Certifying the spin gap of a C₁₄H₁₄ dianion with one hexagon in the Hubbard model

The neutral parent is C₁₄H₁₄, with the SMILES [CH2]C=CC=Cc1cccc(C([CH2])=C)c1. Its 14 carbons, numbered in that order, have one π orbital each, and the 14 bonds are 1–2–…–12, 6–14, 10–14 and 11–13. The Hamiltonian is H = −t Σ hᵢⱼ + U Σ nᵢ↑nᵢ↓, where hᵢⱼ = Σσ (c†ᵢσ cⱼσ + h.c.) hops along a bond. Here t = 1 and U = 2, so energies are in units of t.

For 16 π electrons in this finite lattice model, E(M) is the lowest energy with Sᶻ = M, that is, with total spin at least M. Is the ground state a singlet, and by what margin?

Bounds are rounded outwards (lower ones down, upper ones up). Gaps and ratios come from the rounded numbers.

The Hückel levels are ±2.267, ±1.848, ±1.603, ±1.250, ±0.852, ±0.765 and 0 (twice), so 16 free electrons close a shell below a gap of 0.765.

Free electrons have −17.17 at M = 0 and −16.41 at M = 1. With the interaction, matrix-product states of bond dimension 200 give E(0) ≤ −8.765 and E(1) ≤ −8.228.

The trial states suggest Δ = E(1) − E(0) ≈ 0.537, but a positive lower bound on Δ needs a lower bound on E(1) above −8.765. We minimize ⟨H⟩ over moments for which ⟨A†B⟩ is a positive semidefinite matrix, and verify the dual solution in interval arithmetic. The sector enters as ⟨A†Z⟩ = 0 for Z = Σnᵢ − 16 and, for M = 1, the total Sᶻ − 1. Moments are averaged over the symmetry (12↔13). Rung 0 draws A and B from 1, cᵢσ, nᵢ, nᵢ↑nᵢ↓, cᵢ↑cᵢ↓ and the spins Sᵢ, and each later rung adds a family, all together with adjoints, spin-rotated images and i ↔ j.

rung | added | moments | seconds | E(0) ≥ | E(1) ≥ | Δ ≥ | Δ ≤
0 | – | 578 and 1063 | 2.0 | −13.173 | −12.407 | −3.642 | 4.945
1 | nᵢ↓cᵢ↑ on the 14 atoms | 814 and 1535 | 3.2 | −9.473 | −9.225 | −0.460 | 1.245
2 | Sᶻᵢcⱼ↑ + S⁻ᵢcⱼ↓ on the 14 bonds | 1690 and 3333 | 20 | −9.049 | −8.816 | −0.051 | 0.821

No rung proves Δ > 0: the last leaves 0.588 between the bounds on E(1), which is 1.1 times the expected gap. The differences of each rung's two lower bounds, 0.248 and 0.233 from rung 1 on, are only estimates. At rung 1, a rotation-invariant mixture with only ⟨S²⟩ ≥ 2 has 814 moments and gives E(1) ≥ −9.473, a loss of 0.248.

Some uncertified moments at rung 2, beside the symmetry-averaged trial states', are:

moment | M = 0, optimum | M = 0, trial | M = 1, optimum | M = 1, trial
⟨Sᶻ₁⟩ | 0.000 | 0.000 | 0.097 | 0.292
⟨Sᶻ₂⟩ | 0.000 | 0.000 | 0.012 | 0.015
⟨Sᶻ₃⟩ | 0.000 | 0.000 | 0.034 | 0.157
⟨Sᶻ₄⟩ | 0.000 | 0.000 | 0.058 | 0.117
⟨Sᶻ₅⟩ | 0.000 | 0.000 | 0.025 | 0.148
⟨Sᶻ₆⟩ | 0.000 | 0.000 | 0.026 | 0.041
⟨Sᶻ₇⟩ | 0.000 | 0.000 | 0.077 | 0.078
⟨Sᶻ₈⟩ | 0.000 | 0.000 | 0.022 | −0.022
⟨h₁₂⟩ | 1.464 | 1.523 | 1.383 | 1.157
⟨h₂₃⟩ | 1.090 | 1.017 | 1.128 | 1.224
⟨h₃₄⟩ | 1.211 | 1.265 | 1.151 | 1.012
⟨h₄₅⟩ | 1.215 | 1.236 | 1.182 | 1.139
⟨h₅₆⟩ | 1.033 | 1.004 | 1.035 | 1.041
⟨h₆₇⟩ | 1.021 | 1.061 | 0.977 | 0.955
⟨h₆,₁₄⟩ | 1.049 | 1.085 | 1.041 | 1.001
⟨h₇₈⟩ | 1.273 | 1.304 | 1.215 | 1.342